Free energy of a spin-1 Heisenberg cluster of seven sites

Quantum spins a, b, c, d, e, f, g of size 1 have H = ΣJ S·S′ = 3 (a·b + d·e) + a·f + b·c + b·f + c·d + c·e + c·g + e·f + f·g. With ħ and Boltzmann's constant 1, bound F = −T ln Z at T = 3.

Bounds are rounded outwards (lower ones down, upper ones up), and the gaps between them come from the printed numbers.

There are 3⁷ = 2187 states. With X = S(S + 1) = 2, the means mₙ of Hⁿ over them are m₁ = 0, m₂ = ΣJ²XX′/3 = (2×9×2² + 8×2²)/3 = 104/3 and, with two triangles, abf and cde, m₃ = (2/3)ΣΠ(JX) − ΣJ³XX′/6 = (2/3)(2×24) − 248/6 = −28/3. Exact integer traces give the next ones as 9056/3, −2300, 3355192/9, −1557500/3.

Adding angular momenta, 3 a·b ≥ −6, f·(a + b + e + g) ≥ −5, c·(b + d + e + g) ≥ −5 and 3 d·e ≥ −6, so H ≥ −22. Parallel spins give the ceiling 14.

Z/2187 is the mean over the spectrum of φ(x) = exp(−(1/3)x), whose derivatives alternate in sign. A Gauss, Radau or Lobatto rule replaces the spectrum by a few weighted nodes with the same first K moments. It fixes none, one or both of those two ends as nodes, and the others are the roots of an orthogonal polynomial. By Hermite's remainder it overestimates Z if it has a node at −22, and otherwise underestimates it.
K = 2: Radau gives (26/389) φ(−22) + (363/389) φ(52/33) ≈ 102.29 + 0.55, so F ≥ −36.971.
   Radau gives (147/173) φ(−52/21) + (26/173) φ(14) ≈ 1.940 + 0.001, so F ≤ −25.060.
K = 3: Lobatto gives 0.0276725 φ(−22) + 0.8680 φ(−201/205) + 0.1043 φ(14) ≈ 42.352 + 1.204 + 0.001, so F ≥ −34.394.
   Gauss, from the roots of 78x² + 21x − 2704, gives 0.4886 φ(−6.024) + 0.5114 φ(5.755) ≈ 3.639 + 0.075, so F ≤ −27.007.
K = 4: Radau, from the roots of 17293x² − 40250x − 528730, gives 0.00810863 φ(−22) + 0.582303 φ(−4.48682) + 0.4096 φ(6.814) ≈ 12.4101 + 2.5983 + 0.0423, so F ≥ −31.206.
   Radau, from the roots of 6439x² + 30310x − 152458, gives 0.3290 φ(−7.759) + 0.6249 φ(3.052) + 0.04613 φ(14) ≈ 4.369 + 0.226 + 0.0004, so F ≤ −27.646.
K = 5: Lobatto, from the roots of x² + 2.295x − 26.04, gives 0.003444 φ(−22) + 0.4156 φ(−6.378) + 0.5452 φ(4.083) + 0.03573 φ(14) ≈ 5.271 + 3.483 + 0.140 + 0.0003, so F ≥ −29.628.
   Gauss, from the roots of x³ + 0.641392x² − 86.9042x − 12.9016, gives 0.18941 φ(−9.5760) + 0.6011 φ(−0.1483) + 0.2095 φ(9.083) ≈ 4.610 + 0.632 + 0.010, so F ≤ −28.046.
K = 6: Radau, from the roots of x³ − 2.51849x² − 79.5495x + 83.7113, gives 0.0012887 φ(−22) + 0.260050 φ(−8.29221) + 0.57605 φ(1.0324) + 0.16261 φ(9.7783) ≈ 1.972 + 4.126 + 0.408 + 0.006, so F ≥ −28.692.
   Radau, from the roots of x³ + 6.6949x² − 58.409x − 156.23, gives 0.12018 φ(−10.771) + 0.5167 φ(−2.281) + 0.3415 φ(6.358) + 0.02158 φ(14) ≈ 4.356 + 1.105 + 0.041 + 0.0002, so F ≤ −28.186.

Twenty traces took 4 s. Gaps are relative to −T ln 2187 − F, which is 5.20 at the last row's midpoint, and some odd K are skipped.
K | F ≥ | F ≤ | gap
6 | −28.692 | −28.186 | 9.7%
7 | −28.393 | −28.243 | 2.9%
8 | −28.303 | −28.262 | 0.79%
9 | −28.2772 | −28.2679 | 0.18%
10 | −28.2716 | −28.2694 | 0.042%
12 | −28.269916 | −28.269835 | 0.0016%
14 | −28.2698532 | −28.2698508 | 4.6×10⁻⁵%
For the lower bound at K = 6, the bond-by-bond floor −28 gives −29.277, and the floor −15.78 from a certified diagonalization gives −28.390.

The susceptibility has χT = tr M²e^(−H/T)/Z, with M = ΣSᶻ. The same rules bound that trace, on the spectrum weighted by M², and it is divided by the opposite bound on Z. The mean of M² over all states is ΣX/3 = 14/3, that of M²H is (2/9)ΣJXX′ = 112/9, and higher powers of H give 568/3, 10760/9, 504184/27, 12819128/81. With K = 12:
T | F ≥ | F ≤ | χT ≥ | χT ≤
12 | −93.725 | −93.724 | 3.729 | 3.730
6 | −48.964 | −48.963 | 2.994 | 2.995
3 | −28.270 | −28.269 | 2.034 | 2.035
3/2 | −19.94 | −19.89 | 1.14 | 1.24
3/4 | −19.07 | −16.97 | 0.03 | 25.64